H at 2 bohr from a hard wall, m = 1: a lower bound from the local energy, built term by term

An electron moves at distance r from a nucleus of charge 1 fixed at the origin. A hard wall confines it to z ≥ −2. E is the lowest level with angular momentum 1 about the z axis. In atomic units
  H = −∇²/2 + V, with V = −1/r.
A large variational calculation gives E ≈ −0.084642 (computed), and the continuum for this symmetry starts at 0. The task is to prove a lower bound without a basis set.

The configurations are |z| ≤ r with z ≥ −2. The lowest state is unique and has no nodes beyond those that its symmetry forces, so it is χ times a function of r and z, where χ = x + iy. As ∇²χ = 0, ∇²(χf) = χΔf, where Δf = ∇²f + 2∇χ·∇f/χ. Then
  |∇r|² = 1, |∇z|² = 1, ∇r·∇z = z/r, Δr = 4/r, Δz = 0.

The local energy of φ = χ exp(−S) is
  W = Hφ/φ = V + ΔS/2 − |∇S|²/2.
For any state ψ of this form, integration by parts gives ⟨ψ|H − W|ψ⟩ = ∫|∇ψ − ψ∇φ/φ|²/2 ≥ 0, so E ≥ inf W (Barta's inequality). Here S must be finite inside the region. It may have cusps, but no kink across a surface, which would add a delta function to W. W is concave in the coefficients of S, so optimizing them is a convex problem with one constraint for each configuration, and only a few constraints are active. Adding a multiple of f to S changes W at the rate Δf/2 − ∇S·∇f. It can raise the best bound by at most its coefficient times the sum of these rates, weighted by the active constraints' Lagrange multipliers. Limits are for ε → 0⁺. Where W diverges, the constraint is that its leading coefficient is not negative, and the rates are those of that coefficient. The rates use the printed coefficients. Multipliers and optimized values are only computed. The multipliers add up to 1, apart from those where W diverges, and negligible ones are left out. “Proved” means that W ≥ the bound, with its denominators cleared, was verified rigorously for all configurations by Bernstein subdivision. Proved bounds are rounded down, and the gaps and their percentages come from the bounds and E as printed.

Start with S = αr + βz + γ ln(2 + z), for which
  W = (2α − 1)/r − α²/2 − γ/(2(2 + z)²) − (β + γ/(2 + z))²/2 − αz(β + γ/(2 + z))/r.
With γ = 0, β = 0 and α = 0.5, E ≥ −0.125 is proved, which leaves a gap of 0.040 to the computed E.
W is then constant, so every configuration is active.

Each new term comes from a scan of simple ones, with constants sized from the variational wave function. Every candidate in turn is added, with all the coefficients roughly optimized, and one is picked by how much of the gap it closes, with a penalty for a long Δf. The other candidates shown are sampled afterwards, favouring those that gain, but leaving out any that beat it or nearly tie. Pairs of the candidates shown are tried too, though some may be skipped. A pair is kept only if it looks clearly better than those tried that include the term picked and have no tiny coefficient. The search also tries dropping a term that it added earlier, or changing any constant in it. These tries are reported only when they are adopted.

Round 1. About 40 candidates are tried for a term δf, including these:
  f = r²/(2 + r), Δf = 10/(2 + r) − 8r/(2 + r)² + 2r²/(2 + r)³.
  f = r², Δf = 10. It makes ε²W → −2δ² at r = 1/ε, z = 0, so δ = 0.
  f = z²/(20 + r²), Δf = 2/(20 + r²) − 18z²/(20 + r²)² + 8r²z²/(20 + r²)³.
  f = ln(2 + r), Δf = 4/(r(2 + r)) − 1/(2 + r)².
  f = 1/(3 + r + z), Δf = −12/(r(3 + r + z)³).
With all the coefficients optimized again:
  f | best δ | bound
  r²/(2 + r) | −0.40 | −0.108
  z²/(20 + r²) | no gain (meaning under about 1% of what is left to gain)
  ln(2 + r) | 0.56 | −0.109
  1/(3 + r + z) | −4.0 | −0.096
Keep 1/(3 + r + z), so that S = αr + βz + γ ln(2 + z) + δ/(3 + r + z).
With δ = −4, γ = −0.85, β = 0.019 and α = 0.419, E ≥ −0.096 is proved, which leaves a gap of 0.011.
At the optimum, the active constraints are:
  (1) r = 3.4, z = 0 (at 90° to +z): multiplier 0.41
  (2) r = 1/ε, z = 1/ε (far away, along +z): W → −α²/2 − αβ − β²/2, multiplier 0.28
  (3) r = 3.3, z = −0.046 (at 91° to +z): multiplier 0.16
  (4) r = 2.2, z = 2.2 (along +z): multiplier 0.15
Constraint (1) lies on z = 0, where
  W = (2α − 1)/r − γ/8 − 2δ/(r(3 + r)²) + 2δ/(3 + r)³ − (α − δ/(3 + r)²)²/2 − (β + 0.5γ − δ/(3 + r)²)²/2.

Round 2. About 40 candidates are tried for a term ηf, including these:
  f = z³/r², Δf = 6z/r² − 14z³/r⁴.
  f = z²/(20 + r), Δf = 2/(20 + r) − 8z²/(r(20 + r)²) + 2z²/(20 + r)³.
  f = ln(1 + r − z), Δf = 4/(r(1 + r − z)) − 2/(1 + r − z)² + 2z/(r(1 + r − z)²).
  f = 1/(30 + r + z), Δf = −120/(r(30 + r + z)³).
With all the coefficients optimized again:
  f | rates at (1), (2), (3), (4) | weighted sum | best η | bound
  z³/r² | 0, −0.44, −0.012, −2.2 | −0.46 | −0.0014 | −0.0954
  z²/(20 + r) | 0.043, −0.44, 0.042, −0.044 | −0.11 | −0.039 | −0.0936
  ln(1 + r − z) | −0.11, 0, −0.11, 0.91 | 0.074 | no gain
  1/(30 + r + z) | −0.00029, 0, −0.00031, −0.000025 | −0.00017 | −37 | −0.0905
Keep 1/(30 + r + z), so that S = αr + βz + γ ln(2 + z) + δ/(3 + r + z) + η/(30 + r + z).
With η = −40, δ = −2, γ = −0.747, β = 0 and α = 0.42, E ≥ −0.0908 is proved, which leaves a gap of 0.0062.
At the optimum, the active constraints are:
  (1) r = 3.84, z = 0.44 (at 83° to +z): multiplier 0.63
  (2) r = 6.2, z = 6.2 (along +z): multiplier 0.36
  (3) r = 1.5, z = −1.5 (along −z): multiplier 0.01
Constraint (2) lies on r = z, where
  W = (2α − 1)/z − γ/(2(2 + z)²) − 2δ/(z(3 + 2z)²) + 4δ/(3 + 2z)³ − 2η/(z(30 + 2z)²) + 4η/(30 + 2z)³ − (α + β + γ/(2 + z) − 2δ/(3 + 2z)² − 2η/(30 + 2z)²)²/2.

Round 3. About 40 candidates are tried for a term ζf, including these:
  f = ln(2 + r).
  f = ln(50 + r²), Δf = 10/(50 + r²) − 4r²/(50 + r²)².
  f = z²/(20 + r)², Δf = 2/(20 + r)² − 16z²/(r(20 + r)³) + 6z²/(20 + r)⁴.
  f = r²/(2 + r).
  f = z³/(20 + r)², Δf = 6z/(20 + r)² − 20z³/(r(20 + r)³) + 6z³/(20 + r)⁴.
One more from the sample is left out, because its weighted sum of rates is unreliable.
With all the coefficients optimized again:
  f | rates at (1), (2), (3) | weighted sum | best ζ | bound
  ln(2 + r) | −0.0051, −0.016, −0.21 | −0.011 | −0.13 | −0.0894
  ln(50 + r²) | 0.015, −0.0080, −0.016 | 0.0064 | 0.27 | −0.0892
  z²/(20 + r)² | 0.0020, −0.0064, −0.011 | −0.0012 | −0.13 | −0.0904
  r²/(2 + r) | 0.069, −0.056, −0.30 | 0.020 | 0.11 | −0.0889
  z³/(20 + r)² | 0.0025, −0.048, 0.019 | −0.016 | −0.027 | −0.0903
Keep r²/(2 + r), so that S = αr + βz + γ ln(2 + z) + δ/(3 + r + z) + η/(30 + r + z) + ζr²/(2 + r).
With ζ = 0.11, η = −44, δ = −2.4, γ = −0.796, β = −0.001 and α = 0.309, E ≥ −0.0891 is proved, which leaves a gap of 0.0045.
At the optimum, the active constraints are:
  (1) r = 9.4, z = 4.1 (at 64° to +z): multiplier 0.49
  (2) r = 4, z = 0.4 (at 84° to +z): multiplier 0.34
  (3) r = 2, z = 2 (along +z): multiplier 0.15
  (4) r = 1.54, z = −1.54 (along −z): multiplier 0.02
Constraint (4) lies on r = −z, where
  W = −(900α − 100δ − η − 450)/(450z) − γ/(2(2 + z)²) + 5ζ/(2 − z) + 4ζz/(2 − z)² + ζz²/(2 − z)³ − (α − β − γ/(2 + z) − 2ζz/(2 − z) − ζz²/(2 − z)²)²/2.

Round 4. About 35 candidates are tried for a term κf, including these:
  f = z/(2 + r)², Δf = 6z/(2 + r)⁴ − 12z/(r(2 + r)³).
  f = z²/(2 + r)², Δf = 2/(2 + r)² − 16z²/(r(2 + r)³) + 6z²/(2 + r)⁴.
  f = z²/(100 + r²), Δf = 2/(100 + r²) − 18z²/(100 + r²)² + 8r²z²/(100 + r²)³.
One more from the sample is left out, because its weighted sum of rates is unreliable.
With all the coefficients optimized again:
  f | rates at (1), (2), (3), (4) | weighted sum | best κ | bound
  z/(2 + r)² | 0.00046, 0.0055, −0.070, 0.13 | −0.0058 | −0.55 | −0.0874
  z²/(2 + r)² | 0.0042, 0.032, −0.19, −0.45 | −0.025 | −0.034 | −0.0886
  z²/(100 + r²) | 0.0014, 0.010, −0.0072, −0.054 | 0.0019 | no gain
Keep z/(2 + r)², so that S = αr + βz + γ ln(2 + z) + δ/(3 + r + z) + η/(30 + r + z) + ζr²/(2 + r) + κz/(2 + r)².
With κ = −0.5, ζ = 0.35, η = −60, δ = −3.6, γ = −0.88, β = −0.002 and α = 0.057, E ≥ −0.0875 is proved, which leaves a gap of 0.0029.
At the optimum, the active constraints are:
  (1) r = 3.92, z = 0.65 (at 80° to +z): multiplier 0.557
  (2) r = 7.4, z = 5.3 (at 44° to +z): multiplier 0.43
  (3) r = 0.5, z = 0.5 (along +z): multiplier 0.007
  (4) r = 1.66, z = −1.66 (along −z): multiplier 0.006

Round 5. About 35 candidates are tried for a term νf, including these:
  f = ln(100 + r²), Δf = 10/(100 + r²) − 4r²/(100 + r²)².
  f = z²/(20 + r²).
  f = z/(20 + r)², Δf = 6z/(20 + r)⁴ − 12z/(r(20 + r)³).
  f = z³/(5 + r)², Δf = 6z/(5 + r)² − 20z³/(r(5 + r)³) + 6z³/(5 + r)⁴.
  f = z/(5 + r)², Δf = 6z/(5 + r)⁴ − 12z/(r(5 + r)³).
  f = z³/(20 + r)².
  f = 1/(4 + z), Δf = 2/(4 + z)³.
With all the coefficients optimized again:
  f | rates at (1), (2), (3), (4) | weighted sum | best ν | bound
  ln(100 + r²) | 0.011, −0.0093, 0.046, −0.045 | 0.0022 | 0.14 | −0.08723
  z²/(20 + r²) | 0.033, −0.022, 0.027, −0.37 | 0.0069 | 0.0079 | −0.08736
  z/(20 + r)² | 0.00025, −0.00030, −0.0015, 0.0058 | 0.000035 | 12 | −0.08704
  z³/(5 + r)² | 0.026, −0.053, 0.027, 0.42 | −0.0056 | no gain
  z/(5 + r)² | 0.0017, −0.00098, −0.044, 0.051 | 0.00052 | 1.4 | −0.08682
  z³/(20 + r)² | 0.0037, −0.0089, 0.0027, 0.040 | −0.0015 | no gain
  1/(4 + z) | 0.0028, 0.0040, 0.029, −0.45 | 0.00078 | 0.36 | −0.08722
Keep z/(5 + r)², so that S = αr + βz + γ ln(2 + z) + δ/(3 + r + z) + η/(30 + r + z) + ζr²/(2 + r) + κz/(2 + r)² + νz/(5 + r)².
With ν = 1.4, κ = −0.8, ζ = 0.37, η = −50, δ = −3.6, γ = −0.886, β = −0.002 and α = 0.0452, E ≥ −0.087 is proved, which leaves a gap of 0.0024.

In all, S = 0.0452r − 0.002z − 0.886 ln(2 + z) − 3.6/(3 + r + z) − 50/(30 + r + z) + 0.37r²/(2 + r) − 0.8z/(2 + r)² + 1.4z/(5 + r)²
gives E ≥ −0.087. The gap is 5.8% of the first one, and 2.8% of the binding energy. Optimized, all the terms give −0.0868, and leaving out one that was added earlier would give:
  without 1/(3 + r + z): −0.0988
  without 1/(30 + r + z): −0.0926
  without r²/(2 + r): −0.0901
  without z/(2 + r)²: −0.0885